Temple and Lehmann bounds for a sum of two powers in two dimensions, |m| = 1

In the continuum in two dimensions, H = −∇² + V(r) (ħ = 1, mass ½), with V(r) = r − 4/r^(3/2). Bound the lowest level E with |m| = 1, using N-term polynomials in r times r^(3/2) e^(−3.5r) or in r² times r^(3/2) e^(−2r²) as reduced radial functions. Errors are relative to the kinetic energy.

Bounds are rounded outwards (lower ones down, upper ones up), and Temple's parameter ρ is rounded down. Errors and the gap come from the printed numbers.

Temple's bound, E ≥ ⟨H⟩ − σ²/(ρ − ⟨H⟩) with σ² = ⟨H²⟩ − ⟨H⟩², follows from (H − E)(H − ρ) ≥ 0. It needs a ρ above ⟨H⟩ and no higher than the rest of this sector's spectrum. Interval arithmetic shows V + 0.75/r² ≥ 0.443 − 0.6069/sinh²(1.7r) − 32.098941 sech²(1.7r). That Pöschl–Teller potential, a constant plus α²s(s − 1)/sinh²(αr) − α²b(b + 1) sech²(αr) with α = 1.7, s = 0.7 and b = 2.87, adds −α²(b − s − 2n)² to that constant for n nodes. It therefore has its second level at 0.443 − (1.7·0.17)² ≈ 0.359, so take ρ = 0.3. For reference, node counting gives −3.9678 < E < −3.9677, with a kinetic energy near 14.8. The tables give the N-term Ritz upper bound, that state's variance and Temple bound, and Lehmann's lower bound. Brackets give errors from the middle of the node count's interval.

For u = r^(3/2) e^(−3.5r), Hu/u = −4/r^(3/2) + 10.5/r − 12.25 + r. ⟨1/r^(3/2)⟩ = 7√7 √π/8 ≈ 4.1032881, ⟨1/r⟩ = 7/3 ≈ 2.3333333 and ⟨r⟩ = 4/7 ≈ 0.57142857, so ⟨H⟩ ≈ −3.59172. The square is 16/r³ − 84/r^(5/2) + 110.25/r² + 98/r^(3/2) − 257.25/r − 8/√r + 171.0625 − 24.5r + r², so ⟨H²⟩ ≈ 914.667 − 1608.489 + 900.375 + 402.122 − 600.250 − 11.724 + 171.063 − 14.000 + 0.408 ≈ 154.17 and σ² ≈ 141.27. Temple subtracts 141.27/3.8917 ≈ 36.30.
With u normalized and ru added, the matrices of 1, H and H² are S ≈ [[1, 0.571429], [0.571429, 0.408163]], H ≈ [[−3.59172, −1.95368], [−1.95368, −0.581066]] and G ≈ [[154.172, 41.9856], [41.9856, 25.8226]]. From the unrounded entries, Ritz's equation is λ² − 2.27480λ − 21.1904 ≈ 0. Lehmann's bound, the best Temple bound in the span, is the root below ρ of det(G − ρH − λ(H − ρS)), here λ² − 16.5643λ − 1250.52 ≈ 0.
N | Ritz | its σ² | its Temple bound | Lehmann
1 | −3.59 (2.6%) | 141 | −39.9 (243%) | −39.9 (243%)
2 | −3.60 (2.5%) | 153 | −42.9 (263%) | −28.1 (163%)
3 | −3.80 (1.1%) | 156.3 | −42.0 (257%) | −15.9 (81%)
4 | −3.8629 (0.71%) | 157.9 | −41.8 (256%) | −15.7 (79%)
6 | −3.920 (0.32%) | 148.2 | −39.1 (237%) | −13.9 (67%)
8 | −3.942 (0.17%) | 135.2 | −35.9 (216%) | −13.1 (62%)
At N = 8 (90 ms), the Ritz state's innermost 1% of probability carries 99% of σ², and its outermost 1% carries under 1%. The node count's ρ = 1.79 would take Lehmann's bound to −3.991 (0.16%).

For u = r^(3/2) e^(−2r²), Hu/u = −4/r^(3/2) + 16 + r − 16r². ⟨1/r^(3/2)⟩ ≈ 2.563693, ⟨r⟩ = 3√π/8 ≈ 0.6646702 and ⟨r²⟩ = 1/2 = 0.5, so ⟨H⟩ ≈ −1.59010. The square is 16/r³ − 128/r^(3/2) − 8/√r + 256 + 128√r + 32r − 511r² − 32r³ + 256r⁴, so ⟨H²⟩ ≈ 226.874 − 328.153 − 10.398 + 256.000 + 102.548 + 21.269 − 255.500 − 13.293 + 96.000 ≈ 95.347 and σ² ≈ 92.819. Temple subtracts 92.819/1.8901 ≈ 49.108.
Adding r²u gives S ≈ [[1, 0.5], [0.5, 0.375]], H ≈ [[−1.5901, −0.789198], [−0.789198, 0.560895]] and G ≈ [[95.3471, 13.0758], [13.0758, 18.1884]]. From the unrounded entries, Ritz's equation is λ² − 6.03043λ − 12.1177 ≈ 0. Lehmann's is λ² + 19.6076λ − 895.894 ≈ 0.
N | Ritz | its σ² | its Temple bound | Lehmann
1 | −1.59 (16%) | 92.8 | −50.7 (316%) | −50.7 (316%)
2 | −1.59 (16%) | 93.17 | −50.9 (317%) | −41.3 (252%)
3 | −2.46 (10%) | 108 | −41.6 (254%) | −26.1 (150%)
4 | −2.52 (9.8%) | 122.1 | −45.9 (283%) | −23.5 (132%)
6 | −2.86 (7.5%) | 150 | −50.4 (314%) | −19.6 (106%)
8 | −3.05 (6.2%) | 173 | −54.7 (343%) | −18.1 (95%)
At N = 8 (0.1 s), the Ritz state's innermost 1% of probability carries 86% of σ², and its outermost 1% carries 1%.

With ρ = 0.3, the tables give at best −13.1 ≤ E ≤ −3.942, a gap of 62%.